The ground-state spin of Mn₉ as an elongated square pyramid

Sites 1, 2, 3, 4 are Mn²⁺ (s = 5/2); sites 5…9 are Mn³⁺ (s = 2). H = Σ J Sᵢ·Sⱼ over 16 bonds (model values, cm⁻¹):
J = 4 on 1–2, 1–4, 2–3, 3–4
J = −4 on 5–6, 5–8, 6–7, 7–8
J = 2 on 1–5, 1–9, 2–6, 2–9, 3–7, 3–9, 4–8, 4–9
Without diagonalizing, which total spin from 0 to 20 has the least energy E(S)? M is the total Sᶻ.

Bounds are rounded outwards (lower ones down, upper ones up). Differences and the percentage come from the printed bounds.

Lieb–Mattis fails on the loop 1–2–9–1, with its 3 antiferromagnetic bonds. A best collinear state turns 2, 4 down and frustrates 1–5, 1–9, 3–7, 3–9, for an energy −244 + 2×40 = −164 and |M| = 10. Others tie with it at |M| = 6.

S(A) sums the spins on the sites A, and a ⊗ b → c gives the sizes of two spins and of their sum. In a coupled state Sᵢ acts as gᵢS(A) (projection theorem), with g = 1 at first. Joining A to B adds the energy K times the product S(A)·S(B), where K = Σ J gᵢgⱼ over the bonds between them:
  Align S(1,3) to 5: g = 1/2.
  Align S(2,4) to 5: g = 1/2.
  Align S(5…9) to 10: g = 1/5, inner bonds −4×4×4 = −64.
  S(1,3) with S(2,4), 5 ⊗ 5 → 2: product (6 − 30 − 30)/2 = −27, K = 4×4×(1/2)×(1/2) = 4, energy −108; g scales by 1/2 and 1/2.
  S(1,2,3,4) with S(5…9), 2 ⊗ 10 → 8: product (72 − 6 − 110)/2 = −22, K = 8×2×(1/5)×(1/4) = 0.8, energy −17.6.
So min E ≤ −64 − 108 − 17.6 = −189.6, with S = 8. A matrix-product state certifies E(8) ≤ −193.72. Any sector with a lower bound above that is out.

Split H − 21.6M into solvable pieces, whose minima add up to a lower bound. M′ is a piece's own M:
  1.2 S₁·S₅ − 4.2M′ is least at 5/2 ⊗ 2 → 5/2: 1.2×(−3) − 4.2×(5/2) = −14.1; likewise S₂·S₆, S₃·S₇ and S₄·S₈
  −4 S₅·S₆ is least at 2 ⊗ 2 → 4: 4×(−4) = −16; likewise S₅·S₈, S₆·S₇ and S₇·S₈
  0.8 S₁·S(5,9) − 3.6M′ is least at 5/2 ⊗ 4 → 7/2: 0.8×(−6.5) − 3.6×(7/2) = −17.8; likewise S₂·S(6,9), S₃·S(7,9) and S₄·S(8,9)
  0.3 S(1,2,9)² − 1.8M′ is least at spin 2: 0.3×6 − 1.8×2 = −1.8; likewise S(1,4,9)², S(2,3,9)² and S(3,4,9)²
  3.4 S(1,3)·S(2,4) − 10.2M′ is least at 5 ⊗ 5 → 2: 3.4×(−27) − 10.2×2 = −112.2
Bonds in several pieces get their full J: 3.4 + 0.6 = 4 on 1–2; 1.2 + 0.8 = 2 on 1–5; 0.8 + 2×0.6 = 2 on 1–9 (and bonds equivalent by symmetry). The pieces' fields total 10.2 + 4.2 + 3.6 + 2×1.8 = 21.6 on 1, 2, 3, 4; 4.2 + 3.6 = 7.8 on 5, 6, 7, 8; 4×3.6 + 4×1.8 = 21.6 on 9. The field missing on single spins costs at most 4×13.8×2 = 110.4. Subtract the squares' s(s+1) terms, 28.2. The sum is −4×14.1 − 4×16 − 4×17.8 − 4×1.8 − 112.2 − 110.4 − 28.2 = −449.6, so at M = S, E(S) ≥ −449.6 + 21.6S. That reaches −193.72 at S ≈ 11.85, and excludes S ≥ 12.

A moment bound minimizes ⟨H⟩ requiring only ⟨O†O⟩ ≥ 0 for spin polynomials O of a given degree (at degree 3, scalars and vectors on connected sites), and that S² acts as S(S+1) in the moments used. Optimality adds two facts about a sector's lowest state: ⟨[H, Sᵢ·Sⱼ×Sₖ]⟩ = 0, and ⟨[O, [H, O]]⟩ ≥ 0 for O = Σ c Sᵢ·Sⱼ. Certified bounds on E(S) (costs are for S = 8), with a dash where one wasn't run:
S | multiplets | degree 1 (9 moments, <0.1 s) ≥ | degree 2 (125, 0.1 s) ≥ | + optimality (125, 0.2 s) ≥ | + degree 3 (753, 1 s) ≥ | trial ≤
0 | 7221 | −159.93 | – | – | – | –
1 | 20,800 | −175.47 | – | – | – | –
2 | 31,950 | −194.55 | −154.44 | – | – | –
3 | 39,550 | −211.85 | −168.37 | – | – | –
4 | 43,105 | −225.01 | −178.82 | – | – | –
5 | 42,774 | −234.12 | −185.44 | – | – | –
6 | 39,256 | −239.32 | −188.91 | – | – | –
7 | 33,585 | −243.78 | −192.24 | −192.10 | −191.43 | −191.22
8 | 26,890 | −248.87 | −194.50 | −194.40 | −193.78 | −193.72
9 | 20,176 | −251.94 | −192.85 | −192.77 | −192.15 | −192.09
10 | 14,178 | −250.96 | −187.07 | – | – | –
11 | 9310 | −245.96 | −174.77 | – | – | –
The spins not listed are already excluded.

Degree 1 removes S = 0 and 1; degree 2 removes S = 2 to 7, 9, 10 and 11. E(8) is enclosed to 0.06 cm⁻¹ (0.031% of 193.72). So the ground state has S = 8, and not the collinear 6 or 10. The lowest level of another spin lies between −192.15 + 193.72 = 1.57 and −192.09 + 193.78 = 1.69 cm⁻¹ higher.

Uncertified mean ⟨Sᶻᵢ⟩ at M = S = 8 in the last relaxation (trial state in brackets): −0.40 (−0.41) on {1,2,3,4}, 1.95 (1.95) on {5,6,7,8}, 1.82 (1.83) on {9}. Over all sites they add up to M, apart from rounding.